Classical spins with off-diagonal and single-ion terms on the checkerboard lattice, with J₁, Γ₁, J₂, J₃ and A

The infinite checkerboard lattice consists of the integer points (x, y) with x + y odd, with metric R² = x² + y². Only symmetries that also keep the grid of points with x and y both even count. Each site has a classical unit vector S in three dimensions, and each pair of class 1 has the energy J₁ S·S′ − Γ₁ n_αn_β(S_αS′_β + S_βS′_α), each pair of class 2 has the energy J₂ S·S′ and each pair of class 3 has the energy J₃ S·S′. For the separation (x, y) from S to S′, n is the shortest integer vector along (x, y, 0), and α, β are the axes on which n is not zero. Each site adds A S_z².

class | R² | example | pairs per site
1 | 2 | (1,0) to (0,1) | 2
2 | 4 | (−1,0) to (1,0) | 1
3 | 8 | (−1,0) to (1,2) | 2

Bound the ground-state energy per site, E₀, for (J₁, Γ₁, J₂, J₃, A) = (4, −6, −3, 1, −2), (−5, −5, −3, 1, 1), (6, 4, 3, 1, −1) and (5, 6, 1, 1, −1).

Decimal bounds are rounded outwards (lower ones down, upper ones up). Gaps come from the printed bounds.

The Luttinger–Tisza method relaxes |S| = 1 on every site to ⟨|S|²⟩ = 1 on average. The energy is then a quadratic form in Fourier modes, so E₀ ≥ min λ(k), where λ is the lowest eigenvalue of Λ = ½ Σ M e^(ik·r), summed over the separations r from one sublattice to another, with M the matrix of a bond S·MS′ (and twice the single-ion matrix at r = 0). Here k·r = ux + vy, and the sublattices are those of (0,1) and (1,0). The nonzero upper entries are
Λ(1x,1x) = Λ(1y,1y) = J₂ cos 2v + 2J₃ cos 2u cos 2v
Λ(1x,2x) = Λ(1y,2y) = Λ(1z,2z) = 2J₁ cos u cos v
Λ(1x,2y) = Λ(1y,2x) = 2Γ₁ sin u sin v
Λ(1z,1z) = J₂ cos 2v + 2J₃ cos 2u cos 2v + A
Λ(2x,2x) = Λ(2y,2y) = J₂ cos 2u + 2J₃ cos 2u cos 2v
Λ(2z,2z) = J₂ cos 2u + 2J₃ cos 2u cos 2v + A

Symmetric points of the zone, with some exact eigenvalues, are:
k₁ = (0°, 0°): J₂ + 2J₃ − 2J₁ (×2), J₂ + 2J₃ + A − 2J₁, 2J₁ + J₂ + 2J₃ (×2), 2J₁ + J₂ + 2J₃ + A
k₂ = (90°, 0°): −J₂ − 2J₃ (×2), A − J₂ − 2J₃, J₂ − 2J₃ (×2), J₂ − 2J₃ + A
k₃ = (90°, 90°): 2J₃ − 2Γ₁ − J₂ (×2), 2J₃ + A − J₂ (×2), 2Γ₁ − J₂ + 2J₃ (×2)

For (4, −6, −3, 1, −2), the largest singular value of M is 10 in class 1, 3 in class 2 and 1 in class 3, and the single-ion term is at least −2, so term by term E₀ ≥ −2·10 − 3 − 2·1 − 2 = −27.
In floating point, λ = −11, −7, −7 at the symmetric points. The least found is −11, at k₁. A grid of N steps along each reciprocal period misses at most B(2π/N)²/8, where B sums bounds on Λ's second derivatives in those phases. With B = 20, the grids N = 8, 64, 8192 (refined only where needed, in interval arithmetic) each have the least λ = −11, and so prove E₀ ≥ −12.6, −11.025, −11.0001, in 0.2 s.
Collinear spins with periods (2,0), (0,2), pointing along [0,0,1] at (1,0); [0,0,−1] at (0,1), have energies per site, coupling by coupling, of (−8, 0, −3, 2, −2) and E = −11. So −11.0001 ≤ E₀ ≤ −11. Relative to the size of the upper bound, the gaps were 145% (terms) and 0.00091% (Luttinger–Tisza, all from the grid and rounding).

For (−5, −5, −3, 1, 1), the largest singular value of M is 10 in class 1, 3 in class 2 and 1 in class 3, and the single-ion term is at least 0, so term by term E₀ ≥ −2·10 − 3 − 2·1 = −25.
Here λ = −11, −5, −5 at the symmetric points. The least found is −89/8, at k = (20.7°, 20.7°). With B = 20, the grids N = 8, 64, 8192 have the least λ = −11.1213, −11.12394, −89/8, and so prove E₀ ≥ −12.7, −11.149, −11.1251, in 0.2 s. The eigenvector there is linearly polarized.
Coplanar spins, optimized in the 22-site cell with periods (2,2), (−10,12) (directions not listed), have energies (−9.93678, −0.05949, −2.96207, 1.95425, 0) and E ≤ −11.0040. So −11.1251 ≤ E₀ ≤ −11.0040. The gaps were 127% (terms) and 1.1% (Luttinger–Tisza).

For (6, 4, 3, 1, −1), the largest singular value of M is 10 in class 1, 3 in class 2 and 1 in class 3, and the single-ion term is at least −1, so term by term E₀ ≥ −2·10 − 3 − 2·1 − 1 = −26.
Here λ = −8, −6, −9 at the symmetric points. The least found is −81/8, at k = (52.2°, 52.2°). With B = 20, the grids N = 8, 64, 8192 have the least λ = −10, −10.1218, −10.1250, and so prove E₀ ≥ −11.6, −10.146, −10.1251, in 0.1 s. The eigenvector there is linearly polarized.
Collinear spins with periods (2,2), (4,−4), pointing along [1,−1,0] at (1,0), (1,2), (0,3), (4,1); [−1,1,0] at (0,1), (3,0), (2,1), (5,0), have energies (−6, −4, 0, 0, 0) and E = −10. So −10.1251 ≤ E₀ ≤ −10. The gaps were 160% (terms) and 1.3% (Luttinger–Tisza).

For (5, 6, 1, 1, −1), the largest singular value of M is 11 in class 1, 1 in class 2 and 1 in class 3, and the single-ion term is at least −1, so term by term E₀ ≥ −2·11 − 1 − 2·1 − 1 = −26.
Here λ = −8, −4, −11 at the symmetric points. The least found is −23/2, at k = (60°, 60°). With B = 17, the grids N = 8, 64, 8192 have the least λ = −11.4142, −11.4984, −23/2, and so prove E₀ ≥ −12.8, −11.519, −11.5001, in 0.1 s. The eigenvector there is linearly polarized.
Coplanar spins, optimized in the 18-site cell with periods (6,0), (0,6) (directions not listed), have energies (−3.02218, −8.29090, −0.38685, 0.60444, 0) and E ≤ −11.0954. So −11.5001 ≤ E₀ ≤ −11.0954. The gaps were 134% (terms) and 3.6% (Luttinger–Tisza).